Stark shift of 2,3-dihydrofuran at 80 kV/cm

Treat 2,3-dihydrofuran (SMILES C1=COCC1) as a rigid rotor with principal axes a, b and c, ignoring nuclear spin. Its calculated dipole (B3LYP/def2-SVPD) is 1.2 D along the a axis, 0.3 D along the b axis and 0.07 D along the c axis. With no angular momentum about the field, a state is a function of the field's direction n = (x, y, z) in the frame (a, b, c). In GHz, with its rounded rotational constants, a coupling of 0.5034 per D·kV/cm and L = −i n×∇ on the unit sphere,

H = 8.079 L_x² + 7.787 L_y² + 4.189 L_z² − 48.3x − 12.1y − 2.8z.

Bound its lowest eigenvalue E, and how well 80 kV/cm orients the dipole. All claims are about this model, not about experiment.

Bounds, including derived ones and any figure marked "at least", are rounded outwards (lower ones down, upper ones up), and the field term's minimum is rounded down. Gaps and percentages come from the printed bounds.

The field term alone gives E ≥ −49.8713. To use the kinetic energy, take Barta's bound E ≥ min Hψ/ψ with ψ = exp(k·n). The linear part of this local energy is (11.976k_x − 48.3)x + (12.268k_y − 12.1)y + (15.866k_z − 2.8)z, and the rest is −8.079(n×k)_x² − 7.787(n×k)_y² − 4.189(n×k)_z². Cancelling the linear part, with k ≈ (4.03, 0.986, 0.176), proves E ≥ −135, worse than before. The better choice k = (1.54, 0.4, 0.08) has

Hψ/ψ ≈ −29.857x − 7.193y − 1.531z − 0.72x² + 5.161xy + 1.919xz − 9.986y² + 0.517yz − 19.76z².

Add 19.83(x² + y² + z² − 1), which is zero, and complete the squares:

19.11(x + 0.135y + 0.0502z − 0.7812)² + 9.495(y + 0.01358z − 0.1665)² + 0.0198(z + 0.2805)² − 31.757.

Done in exact fractions, this gives E ≥ −31.76.

From above, k = (1.96, 0.5, 0.1) has |⟨n⟩| = coth 2|k| − 1/(2|k|) = 0.753722, with |k| = 2.02524, and energy (0.753722/2.02524)(5.988·1.96² + 6.134·0.5² + 7.933·0.1² − 48.3·1.96 − 12.1·0.5 − 2.8·0.1). Hence E ≤ −28.42.

For a convergent ladder, keep the spherical harmonics up to J, and within the rest replace the field term by its minimum, about −49.8713. That lowers H and leaves only shell J + 1 coupled; higher shells lie above 4.189(J + 2)(J + 3) − 49.8713. At J = 0 the coupled levels solve E = −48.3²/[3(−37.90 − E)] − 12.1²/[3(−37.60 − E)] − 2.8²/[3(−34.01 − E)], and the bound is the least of all these.

J | lower | Ritz (upper) | gap/|E| | time
0 | −54 | 0 | 189% | 5 ms
1 | −39 | −23 | 56% | 5 ms
2 | −29.4 | −28.0 | 4.9% | 6 ms
3 | −28.617 | −28.566 | 0.18% | 7 ms
4 | −28.5980 | −28.5968 | 0.0042% | 7 ms
5 | −28.597697 | −28.597681 | 5.6×10⁻⁵% | 10 ms
6 | −28.597694 | −28.597693 | 3.5×10⁻⁶% | 10 ms

So the exponentials miss E by 11% from below and 0.62% from above, and the ladder passes them at J = 2 and J = 3. Second-order perturbation theory, −(48.3²/11.976 + 12.1²/12.268 + 2.8²/15.866)/3 = −69.1, is too low by at least 40. Harmonic libration about the field, with quanta 20.47 and 27.90, gives half their sum less 49.8713, or −25.69, too high by at least 2.9. Taken alone, the dipole along a gives [−27.435, −27.434], the dipole along b gives [−3.3427, −3.3426] and the dipole along c gives [−0.16348, −0.16347]; their sum is too low by at least 2.3.

E is concave in the field, and its slope against the relative field is −√(48.3² + 12.1² + 2.8²)⟨cos⟩, for the angle between dipole and field. At 79.2 and 80.8 kV/cm it is at least −28.22139 and −28.97464, against at most −28.59769 midway. So (−28.22139 + 28.59769)/0.01 ≤ √(48.3² + 12.1² + 2.8²)⟨cos⟩ ≤ (−28.59769 + 28.97464)/0.01, and for 2,3-dihydrofuran ⟨cos⟩ lies in [0.7545, 0.7559]. The last Ritz state has ⟨n⟩ = (0.732, 0.181, 0.036), uncertified, for a dipole along (0.968, 0.243, 0.056). The next eigenvalue of this H, 11.976 above E without a field, lies in [−5.130166, −5.130162] by the last row's matrices, which is 23.4675 to 23.4676 above it.

Gaps and ratios use the printed bounds unless stated. Intermediate decimals and uncertified values are each rounded from full precision. The comparisons with E use the table's best bounds, which are tighter than the worked exponentials'.